Infinite repulsion and resonating singlets on a graph of seven sites and ten bonds

N electrons, at most one to a site, have the one-particle Hamiltonian T for each spin. Enclose the lowest eigenvalue E₀ for
  (a) T = (−4c₁†c₂ + 2c₁†c₃ − 4c₁†c₄ + c₁†c₅ − c₁†c₆ + 2c₂†c₃ − 4c₂†c₄ + 2c₃†c₄ + c₅†c₆ − 2c₆†c₇ + h.c.) − 8c₁†c₁ − 5c₂†c₂ − 5c₄†c₄ + c₅†c₅ − c₆†c₆ − 6c₇†c₇; N = 6
  (b) T = (−2c₁†c₂ − c₁†c₃ − c₁†c₄ − c₁†c₅ − 2c₁†c₆ − 2c₂†c₃ − 2c₂†c₄ − c₃†c₄ − 2c₅†c₆ − c₆†c₇ + h.c.) − 2c₁†c₁ − 6c₂†c₂ − 8c₆†c₆; N = 6
  (c) T = (−c₁†c₂ − c₁†c₃ − c₁†c₄ − c₁†c₅ − c₁†c₆ − c₂†c₃ − c₂†c₄ − c₃†c₄ − c₅†c₆ − c₆†c₇ + h.c.) − 2c₁†c₁ + c₂†c₂ + c₄†c₄ − c₆†c₆ + c₇†c₇; N = 6

Bounds are rounded outwards (lower ones down, upper ones up). Percentages come from the rounded numbers as printed.

(a) Let P remove double occupancy, so that the Hamiltonian is H = PTP, summed over spins. For b = Σ vᵢcᵢ, the positive operator bPb†, summed over spins, acts as 2Σ vᵢ²(1 − nᵢ) minus the cross terms of b†b (Brandt and Giesekus). With b = 2c₁ + 2c₂ − c₃ + 2c₄, c₁ − c₅ + c₆, c₆ + 2c₇, the vᵢ² add to (5, 4, 1, 4, 1, 2, 4), and
  H = Σ bPb† − 42 + 2n₁ + 3n₂ + 2n₃ + 3n₄ + 3n₅ + 3n₆ + 2n₇.
Filling the six sites with the smallest coefficients gives E₀ ≥ −42 + 15 = −27.

Apply every b† of both spins to the vacuum, and then P. Each Pb† annihilates the result, since Pb†P = Pb† and b†² = 0. Up to a common factor, each b†↑b†↓ places one singlet (i,j) = (c†ᵢ↑c†ⱼ↓ + c†ⱼ↑c†ᵢ↓)/√2 with amplitude vᵢvⱼ. Two coverings of the same sites form loops together, and overlap by (−½)^(N/2 − loops). Each row collects the coverings with the same empty sites:
empty sites | state | squared norm
2 | 4(1,5)(3,4)(6,7) | 16
3 | −8(1,5)(2,4)(6,7) | 64
4 | 4(1,5)(2,3)(6,7) | 16
The squares vanish on this state. Its energy is the rest of H with every nᵢ = 1, less the empty sites' coefficients averaged by these norms: ⟨H⟩ = −24 − (32·3 + 64·2)/96 = −79/3 ≤ −26.3333.

Hence −27 ≤ E₀ ≤ −26.3333, a gap of 50% of the trial energy's depth below the best single configuration (at −25). Numerically (uncertified) E₀ ≈ −26.6158, so the lower bound has 58% of the slack.

(b) With b = c₁ + 2c₂ + c₃ + c₄, c₁ + c₅ + 2c₆, c₆ + c₇, the vᵢ² add to (2, 4, 1, 1, 1, 5, 1), and
  H = Σ bPb† − 30 + 2n₁ + 2n₂ + 2n₃ + 2n₄ + 2n₅ + 2n₆ + 2n₇.
Filling the six sites with the smallest coefficients gives E₀ ≥ −30 + 12 = −18.

The projected product has the parts
empty sites | state | squared norm
2 | (1,5)(3,4)(6,7) | 1
3 | 2(1,5)(2,4)(6,7) | 4
4 | 2(1,5)(2,3)(6,7) | 4
This state is not zero, the squares vanish on it, and it leaves only the costliest sites empty. The bounds meet, so E₀ = −18.

(c) With b = c₁ + c₂ + c₃ + c₄, c₁ + c₅ + c₆, c₆ + c₇, the vᵢ² add to (2, 1, 1, 1, 1, 2, 1), and
  H = Σ bPb† − 18 + 2n₁ + 3n₂ + 2n₃ + 3n₄ + 2n₅ + 3n₆ + 3n₇.
Filling the six sites with the smallest coefficients gives E₀ ≥ −18 + 15 = −3.

The projected product has the parts
empty sites | state | squared norm
2 | (1,5)(3,4)(6,7) | 1
3 | (1,5)(2,4)(6,7) | 1
4 | (1,5)(2,3)(6,7) | 1
So ⟨H⟩ = 0 − (2·3 + 2)/3 = −8/3 ≤ −2.6666.

Hence −3 ≤ E₀ ≤ −2.6666, a gap of 20% of the trial energy's depth below the best single configuration (at −1). Numerically E₀ ≈ −2.7535, so the lower bound has 74% of the slack.